H at 4 bohr from a hard wall: bounding the mean square radius from both sides by a moment bootstrap

An electron moves at distance r from a nucleus of charge 1 fixed at the origin. A hard wall confines it to z ≥ −4. E is the ground-state energy. In atomic units
  H = −∇²/2 + V, with V = −1/r.
Take it as known from a trial state that E ≤ −0.498691. The trial state's other means are not bounds, however. The task is to bound the mean square radius in the exact state, without a basis set.

The configurations are |z| ≤ r with z ≥ −4. The lowest state is unique and has no nodes, so it is a function of r and z. With Δ = ∇²,
  |∇r|² = 1, |∇z|² = 1, ∇r·∇z = z/r, Δr = 2/r, Δz = 0.
The quantity to bound is the mean of O = r². In the trial state, which comes from a large variational calculation, this mean is about 2.91 (computed).

Let ψ be the lowest state, ⟨X⟩ the mean of X with weight |ψ|², and g = ∇ ln ψ. For any function f, ⟨f(H − E)⟩ = 0, which after integrating by parts reads
  ⟨f|g|²/2 + f(V − E) − Δf/4⟩ = 0.
For any vector field Y, integrating by parts gives
  ⟨Y·g + div Y/2⟩ = 0,
where div(h∇v) = ∇h·∇v + hΔv. Here Y and ∇f must stay bounded near the charges, have no jumps, and grow at most like a power, so that no boundary term is left. The bootstrap keeps a few of these identities, forgets that they come from a wave function, and allows any probability distribution of the configuration and of g that satisfies them. The bound is the most extreme mean of any allowed distribution. An identity that this distribution already satisfies can't improve it alone. One that it violates may not either, if other distributions tie with it. To prove a bound, add the identities with multipliers, so that f and Y become sums. Completing the square in g gives
  ⟨f(V − E) − Δf/4 + div Y/2 − |Y|²/(2f)⟩ ≤ 0, provided that f ≥ 0.
As f ≥ 0, this stays true with E raised to −0.498691. Call the function in these brackets U. Then if O + U ≥ C everywhere, ⟨O⟩ ≥ C, and if O − U ≤ C everywhere, ⟨O⟩ ≤ C. “Proved” means that this was verified rigorously for all configurations by Bernstein subdivision. Proved bounds are rounded outwards. Limits are for ε → 0⁺, and a vanishing probability can still add to a mean that is large there. The distributions are rounded, so they meet even the kept identities only to within about 3% of their terms.

Each round scans a list of 26 simple identities (27 for the upper bound) for single additions, taking each f with its matching Y. It also looks for groups, by adding all the identities up to some degree and, if they gain, dropping the least useful in turn. It sets aside additions that gain too little, are numerically doubtful, or would bring more than 6 new identities or 14 in all. Of the rest it keeps the one with the largest estimate of ln(old gap/new gap)/(n + 1), even if another has a better bound. Here n is the number of identities added, and the gap is to the trial state's mean of O. Any other additions shown are picked afterwards, and only if their bounds are worse and don't nearly tie. The tests on the distributions also come afterwards, and play no part in the choice.

First the lower bound. Start with (1) and (2):
  (1) f = 1: ⟨|g|²⟩/2 − ⟨1/r⟩ − E = 0.
  (2) Y = ∇r: ⟨∇r·g⟩ + ⟨1/r⟩ = 0.
With f = 38 and Y = 40∇r, ⟨O⟩ ≥ 0.8 is proved.
The allowed distribution with the smallest ⟨O⟩ is about this one (computed), which no wave function has:
  probability 1 at r = 0.95, z = 0 (at 90° to +z), with g = −1.05∇r

Round 1. Some of the candidate identities, tested on this distribution with E = −0.498691:
  (3) f = r: ⟨r|g|²⟩/2 − ⟨1/r⟩/2 − 1 − E⟨r⟩ = 0.
    Here the left side is 0.52 − 0.53 − 1.00 + 0.47 ≈ −0.54.
  (4) f = z: ⟨z|g|²⟩/2 − ⟨z/r⟩ − E⟨z⟩ = 0.
    Here the left side is 0 + 0 + 0 ≈ 0.00.
  (5) Y = z∇r: ⟨z∇r·g⟩ + 3⟨z/r⟩/2 = 0.
    Here the left side is 0 + 0 ≈ 0.00.
  (6) Y = ∇z: ⟨∇z·g⟩ = 0.
    Here the left side is 0.00.
  (7) Y = r∇r: ⟨r∇r·g⟩ + 3/2 = 0.
    Here the left side is −1.00 + 1.50 ≈ 0.50.
Adding identities to those kept so far would give (computed):
  (4) and (5): no gain (meaning under about 1% of what is left to gain)
  (6): no gain
  (3) and (7): ⟨O⟩ ≥ 2.04
Keep (3) and (7). Leaving one of them out would give, for example (computed):
  (3) alone: no gain
With f = 79.9 + 0.2r and Y = (80 + 3r)∇r, ⟨O⟩ ≥ 2.02 is proved.
The allowed distribution with the smallest ⟨O⟩ is about this one (computed), which no wave function has:
  probability 0.66 at r = 1.43, z = −0.58 (at 114° to +z), with g = −1.05∇r
  probability 0.34 at r = 1.436, z = 1.4 (at 13° to +z), with g = −1.05∇r
  probability 0.35ε at r = ε, z = 0 (at the origin, at 90° to +z), with g = −∇r

Round 2. Some of the candidate identities, tested on this distribution with E = −0.498691:
  (8) Y = r∇z: ⟨r∇z·g⟩ + ⟨z/r⟩/2 = 0.
    Here the left side is −0.0979 + 0.0319 ≈ −0.0660.
  (9) f = r²: ⟨r²|g|²⟩/2 − 3/2 − ⟨r⟩ − E⟨r²⟩ = 0.
    Here the left side is 1.13 − 1.50 − 1.43 + 1.02 ≈ −0.78.
  (10) Y = r²∇r: ⟨r²∇r·g⟩ + 2⟨r⟩ = 0.
    Here the left side is −2.15 + 2.86 ≈ 0.71.
  (6) as above.
    Here the left side is −0.0670.
  (5) as above.
    Here the left side is −0.0979 + 0.0957 ≈ −0.0022.
Adding identities to those kept so far would give (computed):
  (8): no gain
  (9) and (10): ⟨O⟩ ≥ 2.58
  (6): no gain
  (5): no gain
Keep (9) and (10). Leaving one of them out would give, for example (computed):
  (9) alone: ⟨O⟩ ≥ 2.08
With f = 127.8 − 13.6r + 2.35r² and Y = (121 − 9r + 3r²)∇r, ⟨O⟩ ≥ 2.57 is proved.
The allowed distribution with the smallest ⟨O⟩ is about this one (computed), which no wave function has:
  probability 0.983 at r = 1.35, z = −0.63 (at 118° to +z), with g = −1.01∇r
  probability 0.017 at r = 6.4, z = 0 (at 90° to +z), with g = −1.36∇r
  probability 0.28ε at r = ε, z = −ε (at the origin, along −z), with g = −0.947∇r

Round 3. Some of the candidate identities, tested on this distribution with E = −0.498691:
  (11) f = r³: ⟨r³|g|²⟩/2 − 3⟨r⟩ − ⟨r²⟩ − E⟨r³⟩ = 0.
    Here the left side is 5.35 − 4.31 − 2.49 + 3.43 ≈ 1.98.
  (5) as above.
    Here the left side is 0.625 − 0.688 ≈ −0.063.
  (12) Y = r³∇r: ⟨r³∇r·g⟩ + 5⟨r²⟩/2 = 0.
    Here the left side is −8.50 + 6.22 ≈ −2.28.
  (4) as above.
    Here the left side is −0.316 + 0.459 − 0.309 ≈ −0.166.
Adding identities to those kept so far would give (computed):
  (5): no gain
  (11) and (12): ⟨O⟩ ≥ 2.76
  (4) and (5): no gain
Keep (11) and (12). Leaving one of them out would give, for example (computed):
  (11) alone: ⟨O⟩ ≥ 2.74
With f = 109.065 + 1.54r − 5.1r² + 0.52r³ and Y = (110 − 2r − 3r² + 0.4r³)∇r, ⟨O⟩ ≥ 2.757 is proved.
One more round was tried, but did not end in a better proved bound.

Now the upper bound. Start with (1) and (2).
No bound is found with these alone, so the search first adds (9) and (10).
With f = 39.5 + 2.57r² and Y = (40 + 1.2r²)∇r, ⟨O⟩ ≤ 3.72 is proved.
The allowed distribution with the largest ⟨O⟩ is about this one (computed), which no wave function has:
  probability 0.921 at r = 1.04, z = −0.99 (at 162° to +z), with g = −0.977∇r
  probability 0.074 at r = 1.02, z = 0.51 (at 60° to +z), with g = −0.978∇r
  probability 0.004 at r = 20, z = 0 (at 90° to +z), with g = −0.487∇r
  probability 0.001 at r = 30, z = 0 (at 90° to +z), with g = −0.476∇r

Round 1. Some of the candidate identities, tested on this distribution with E = −0.498691:
  (4) as above.
    Here the left side is −0.417 + 0.840 − 0.436 ≈ −0.013.
  (5) as above.
    Here the left side is 0.85 − 1.26 ≈ −0.41.
  (6) as above.
    Here the left side is 0.820.
  (8) as above.
    Here the left side is 0.854 − 0.420 ≈ 0.434.
  (11) as above.
    Here the left side is 7.4 − 3.4 − 3.6 + 30.0 ≈ 30.4.
  (12) as above.
    Here the left side is −29.5 + 8.9 ≈ −20.6.
Adding identities to those kept so far would give (computed):
  (4) and (5): no gain
  (6): no gain
  (8): no gain
  (11) and (12): ⟨O⟩ ≤ 3.01
Keep (11) and (12). Leaving one of them out would give, for example (computed):
  (11) alone: ⟨O⟩ ≤ 3.22
With f = 2.01r² + 0.671r³ and Y = (2.01r² + 0.67r³)∇r, ⟨O⟩ ≤ 3.017 is proved.
One more round was tried, but did not end in a better proved bound.

Together, 2.757 ≤ ⟨O⟩ ≤ 3.017.